Is there a gap in a qutrit chain with the moves 01 ↔ 21, 10 ↔ 11 and 12 ↔ 22?

Each site of an infinite chain has the states |0⟩, |1⟩, |2⟩, and H = Σhᵢ, where hᵢ acts on 2 consecutive sites as P₁ + P₂ + P₃ + 2P₄, with orthogonal projectors on
P₁: 3|01⟩ − 2|21⟩
P₂: |10⟩ + 3|11⟩
P₃: 2|12⟩ − |22⟩
P₄: the span of |02⟩, |20⟩
Bound Δ, the infimum of the positive spectrum over all finite defects and domain walls between zero-energy states.

All bounds are rounded outwards (lower ones down, upper ones up). The percentage width comes from the printed bounds, as does the percentage after “at least”, which is rounded down.

Up to period 3, the repeating pattern on which no term acts is 0.

Upper bounds. H maps a finite defect in such patterns only to other shapes and positions of it, and any positive level among these is at least Δ (z is the Bloch phase per step, tried at ±1). A search of hundreds of defects for low levels gave these examples:
- …000 2 000… cannot move. On it H = 4.
- …000 1 000… reaches more than 1000 shapes. Keeping 3, 10, 40, 200, 1000 of them, always adding the narrowest neighbour (widths up to 2, 4, 5, 6, 8), and minimizing ⟨H²⟩/⟨H⟩, which ignores zero modes, gives Δ ≤ 0.656, 0.576, 0.575, 0.575, 0.575, the last at z = −1.

On 3 sites, h₁+h₂ splits the strings on which it acts into connected classes:
001 021: [[9,−6], [−6,30]]/13, characteristic polynomial 13x² − 39x + 18, eigenvalues (39 − 3√65)/26, (39 + 3√65)/26
002 (and 1 more with this spectrum): 2
010 011 210 211: [[103,39,−60,0], [39,207,0,−60], [−60,0,53,39], [0,−60,39,157]]/130, eigenvalues 0, 1 (×2), 2
012 022 102 112 122 212 222: [[194,−52,0,0,0,−60,0], [−52,286,0,0,0,0,0], [0,0,273,39,0,0,0], [0,0,39,221,−52,0,0], [0,0,0,−52,130,0,−52], [−60,0,0,0,0,144,−52], [0,0,0,0,−52,−52,52]]/130, eigenvalues 0.0393, 0.781, 1.07, 1.66, …
020 (and 1 more with this spectrum): 4
100 101 110 111 121 201 221: [[13,0,39,0,0,0,0], [0,103,0,39,−60,0,0], [39,0,130,39,0,0,0], [0,39,39,234,0,0,0], [0,−60,0,0,144,0,−52], [0,0,0,0,0,350,−60], [0,0,0,0,−52,−60,66]]/130, eigenvalues 0.00425, 0.153, 0.570, 1.00, …
120 220: [[14,−2], [−2,11]]/5, eigenvalues 2, 3

A short certificate, checked exactly, is M = 0.15{h₁,h₂} + 0.3{h₂,h₃} + 0.55{h₃,h₄} + 0.4{h₁,h₃} + 0.6{h₂,h₄} + {h₁,h₄} + ΣᵢΣ_P aᵢ(P) g(P) Pᵢ ≥ 0, where h = Σg(P) P:
projector | g | a₁, a₂, a₃, a₄ | g − Σa
P₁ | 1 | 0, 0.35, 0.3, 0.21 | 0.14
P₂ | 1 | 0.2, 0.5, 0.3, −0.14 | 0.14
P₃ | 1 | 0.05, 0.3, 0.4, 0.11 | 0.14
P₄ | 2 | 0.2, 0.5, 1.1, 0.06 | 0.14
The anticommutators have total weight 1 at each distance up to 3, as in H², and farther terms commute and have products ≥ 0. So the translates of M add up to at most H² − 0.14H, and Δ ≥ 0.14.

Lower bounds. Let εₘ be the least nonzero level of m consecutive terms with open ends. Terms more than 1 apart commute, so their products are ≥ 0, and ‖h‖ ≤ 2. Squaring the block and adding its translates, as Knabe did, then gives Δ ≥ (mεₘ − 2)/(m − 1), which no length below makes positive. More flexibly, a semidefinite program makes Σᵢⱼhᵢhⱼ/(m − |i − j|) − γΣhᵢ/m + Y⊗1 − 1⊗Y ≥ 0 on the block, where Y acts on the excited states of m − 1 terms, within each class of strings that they connect. Over all translates Y cancels and only distant products are missing, so H² ≥ γH and Δ ≥ γ.
m | largest matrix | εₘ ≥ | in the class of | unknowns in Y | γ | seconds
2 | 7 | 0.00425 | 100 | 5 | fails (≈ −0.96) | 0.03
3 | 32 | 0.00429 | 0100 | 72 | 0.154 | 0.1
4 | 103 | 0.00447 | 00100 | 838 | 0.275 | 0.7
5 | 316 | 0.00447 | 000100 | 8003 | 0.362 | 95

What mattered at m = 4. Each version of that inequality is limited by a worst block state (uncertified), whose products at distance 0, 1, … add up to about the best γ, in units of its energy. With Y = 0 it has 3, 46, 49, 2% of its energy on successive terms, whereas Y forces equal shares.
version | % of its energy in the leading parts of h | products by distance | γ
Y = 0 | P₂: 90, P₁: 7, P₃: 2, P₄: 1 | 1.007, −1.374, 0.061, 0.0001 | none
no products beyond distance 1 | P₁: 43, P₃: 33, P₄: 15, P₂: 9 | 1.147, −1.236 | none
full | P₁: 47, P₃: 34, P₂: 10, P₄: 9 | 1.091, −1.126, 0.257, 0.054 | 0.275

So 0.362 ≤ Δ ≤ 0.575, a width of 37% of the upper bound. The level ε₅ ≤ 0.00448, with 45, 52, 3, <1, ≈0% of its energy on successive terms, lies at least 98% below Δ: the ends put it inside the bulk gap.